Charge transfer with four strictly correlated electrons on 8 sites of a simple cubic lattice

A finite lattice model has four electrons, at most one per site. The sites are A (0,0,0), B (1,0,0), C (0,1,0), D (1,1,0), E (1,0,1), F (2,0,1), G (0,1,1), H (1,1,1). The Coulomb pair energy 100/r is rounded to w = 100, 71, 58, 45, 41 at squared distances r² = 1, 2, 3, 5, 6. For 0 ≤ x ≤ 0.9 the mean occupations are ρ = A x, B 0.5, C 0.4, D 1 − x, E 1 − x, F 0.4, G 0.6, H 0.1 + x. A plan is a mixture of configurations (lists of occupied sites) with these means, and V(x) is the least mean repulsion of any plan.

The pair energies are
    B   C   D   E   F   G   H
A 100 100  71  71  45  71  58
B      71 100 100  71  58  71
C         100  58  41 100  71
D              71  58  71 100
E                 100  71 100
F                      45  71
G                         100

Lower bounds. For a potential u on the sites, let c be the least of repulsion minus summed u over the 70 configurations. Averaging over a plan gives V(x) ≥ c + Σ u_i ρ_i(x), a line of slope u_A + u_H − u_D − u_E. Each u below is optimal at the stated x, and a configuration that attains c is in brackets.
1. At x = 0, u = (10, 55, 39, 84, 75, 0, 27, 72) has c = 426 − 196 = 230 (ADEG) and Σuρ = 225.5 − 77x, so V ≥ 455.5 − 77x.
2. At x = 0.9, u = (58, 68, 68, 81, 72, 0, 72, 117) has c = 458 − 315 = 143 (ABGH) and Σuρ = 269.1 + 22x, so V ≥ 412.1 + 22x.
3. Lines 1 and 2 cross at x ≈ 0.44, where u = (17, 62, 55, 84, 75, 0, 75, 104) has c = 426 − 251 = 175 (ADEG) and Σuρ = 267.4 − 38x, so V ≥ 442.4 − 38x.
4. Lines 1 and 3 cross at x ≈ 0.34, where u = (10, 55, 55, 84, 75, 0, 68, 97) has c = 426 − 237 = 189 (ADEG) and Σuρ = 259 − 52x, so V ≥ 448 − 52x.
5. Lines 2 and 3 cross at x ≈ 0.51, where u = (42, 68, 55, 81, 75, 0, 75, 120) has c = 458 − 305 = 153 (ABGH) and Σuρ = 269 + 6x, so V ≥ 422 + 6x.
6. Lines 3 and 5 cross at x ≈ 0.46, where u = (33, 62, 55, 84, 75, 0, 75, 120) has c = 426 − 267 = 159 (ADEG) and Σuρ = 269 − 6x, so V ≥ 428 − 6x.
7. Lines 2 and 5 cross at x ≈ 0.62, where u = (55, 68, 68, 81, 75, 0, 75, 120) has c = 458 − 318 = 140 (ABGH) and Σuρ = 274.2 + 19x, so V ≥ 414.2 + 19x.

Upper bounds. At both ends, and wherever the highest line changes, a plan attains it:
x = 0: 0.5 BDEG + 0.3 CDEF + 0.1 CDEH + 0.1 DEFG costs 0.5·471 + 0.3·428 + 0.1·500 + 0.1·416 = 455.5.
Lines 1 and 4, x = 7.5/25 = 0.3: 0.3 ADEG + 0.3 BCFH + 0.2 BDEG + 0.1 CDEH + 0.1 DEFG costs 0.3·426 + 0.3·396 + 0.2·471 + 0.1·500 + 0.1·416 = 432.4.
Lines 4 and 3, x = 5.6/14 = 0.4: 0.4 ADEG + 0.4 BCFH + 0.1 BDEG + 0.1 DEGH costs 0.4·426 + 0.4·396 + 0.1·471 + 0.1·513 = 427.2.
Lines 3 and 6, x = 14.4/32 = 0.45: 0.45 ADEG + 0.35 BCFH + 0.05 BCEH + 0.05 BDGH + 0.05 BFGH + 0.05 DEGH costs 0.45·426 + 0.35·396 + 0.05·471 + 0.05·500 + 0.05·416 + 0.05·513 = 425.3.
Lines 6 and 5, x = 6/12 = 0.5: 0.4 ADEG + 0.3 BCFH + 0.1 ADEH + 0.1 BCGH + 0.1 BFGH costs 0.4·426 + 0.3·396 + 0.1·471 + 0.1·471 + 0.1·416 = 425.
Lines 5 and 7, x = 7.8/13 = 0.6: 0.3 ADEG + 0.3 BCFH + 0.1 ABGH + 0.1 ADEH + 0.1 AFGH + 0.1 BCGH costs 0.3·426 + 0.3·396 + 0.1·458 + 0.1·471 + 0.1·390 + 0.1·471 = 425.6.
Lines 7 and 2, x = 2.1/3 = 0.7: 0.3 BCFH + 0.2 ABGH + 0.2 ADEG + 0.1 ACEH + 0.1 ADGH + 0.1 AFGH costs 0.3·396 + 0.2·458 + 0.2·426 + 0.1·458 + 0.1·471 + 0.1·390 = 427.5.
x = 0.9: 0.4 ABGH + 0.2 ACFH + 0.1 ACEH + 0.1 ADGH + 0.1 AFGH + 0.1 BCFH costs 0.4·458 + 0.2·386 + 0.1·458 + 0.1·471 + 0.1·390 + 0.1·396 = 431.9.
Mixing neighbouring plans attains it in between, so V is exact throughout. Its greatest sag below its end-to-end chord is 18.4, and relative to that the largest gap was 22% with 2 lines, 9.9% with 3 or 4, 2.4% with 5 and 1.3% with 6.

At a kink two potentials are optimal, so their difference stops a combination of counts n from fluctuating:
x | slope | in every optimal plan
0.3 | −77 → −52 | 41n(G) + 25n(H) + 16n(C) = 41, and also n(GH) = 1
0.4 | −52 → −38 | n(ABGH) = 2
0.45 | −38 → −6 | n(AH) = 1
0.5 | −6 → 6 | 3n(A) + 2n(B) − n(D) = 2, and also n(AB) = 1
0.6 | 6 → 19 | n(AC) = 1
0.7 | 19 → 22 | n(A) − n(EGH) = −1
For any bias b between −38 and −6, V(x) − bx is least at x = 0.45.